5 repelling beads joined by 4 springs into a star with arms of 1, 1, 1 and 1 springs

Classical beads a to e move in three dimensions. Each of the springs ab, bc, bd, be has the energy r²/2, and each of the 10 pairs of beads adds 1/r, r being their distance. Springs can cross. Enclose the lowest energy E₀.

Bounds are rounded outwards (lower ones down, upper ones up), the best c down, and energies in other dimensions up. Gaps come from the printed bounds.

For any w > 0, 1/r ≥ m(w) − wr²/2 with m = (3/2)w^(1/3), and equality at w = 1/r³. Giving each pair a weight w leaves Σ m(w) plus a quadratic form in the positions, with the matrix Ω = L − L(w), where L is the springs' graph Laplacian and L(w) that of the weights. So Ω ⪰ 0 proves E₀ ≥ Σ m(w).

Equal weights. The degrees are 1, 4, 1, 1, 1, and det(λ − L) = λ(λ − 1)³(λ − 5). Its lowest nonzero root, 1, must cover the eigenvalue 5w of L(w), so w = 0.2 and E₀ ≥ 8.77.

Paths. There are 4, 6 pairs at graph distances D = 1, 2. Try w = c/D³. By Cauchy–Schwarz a pair's r² is at most D times the sum of r² along a shortest path, so it loads each spring there by c/D², shared equally among such paths. The loads, divided by c, are
ab bc bd be: 1 + 3/4 = 1.75
Loads up to 1 keep Ω ⪰ 0, so c ≈ 0.5714. The unrounded c gives m ≈ 1.2447, 0.6224 and E₀ ≥ 8.71. Testing Ω directly allows c = 0.6666, for 9.172.

Free weights. E is convex in the Gram matrix of the beads, so its minimum in 4 dimensions is easy to find, and its unrounded distances give the best w, here rounded down.
pairs | D | r | w | m
ab bc bd be | 1 | 1.243 | 0.521 | 1.20699
ac ad ae cd ce de | 2 | 2.029 | 0.119 | 0.73780
Ω has the diagonal 0.122, 1.916, 0.122, 0.122, 0.122, and exact elimination finds only the positive pivots 0.122, 0.04, 0.002, 0.002. So E₀ ≥ 9.2547. Weights of 14 digits (<0.01 s) give 9.2640588, and with the best of 150 descents in 3D,
9.2640588 ≤ E₀ ≤ 9.2640589.

Relative to the upper bound, the gap is 5.3% with equal weights, 6.0% with paths, 0.99% with the best c and under 0.0001% with free weights. The relaxed optimum spans 3 dimensions (numerically), with Σx² = 2.06, 2.06, 2.06 along its principal axes. The best energies found in 1D (11.1407) and in 2D (9.3878) obey the same bound.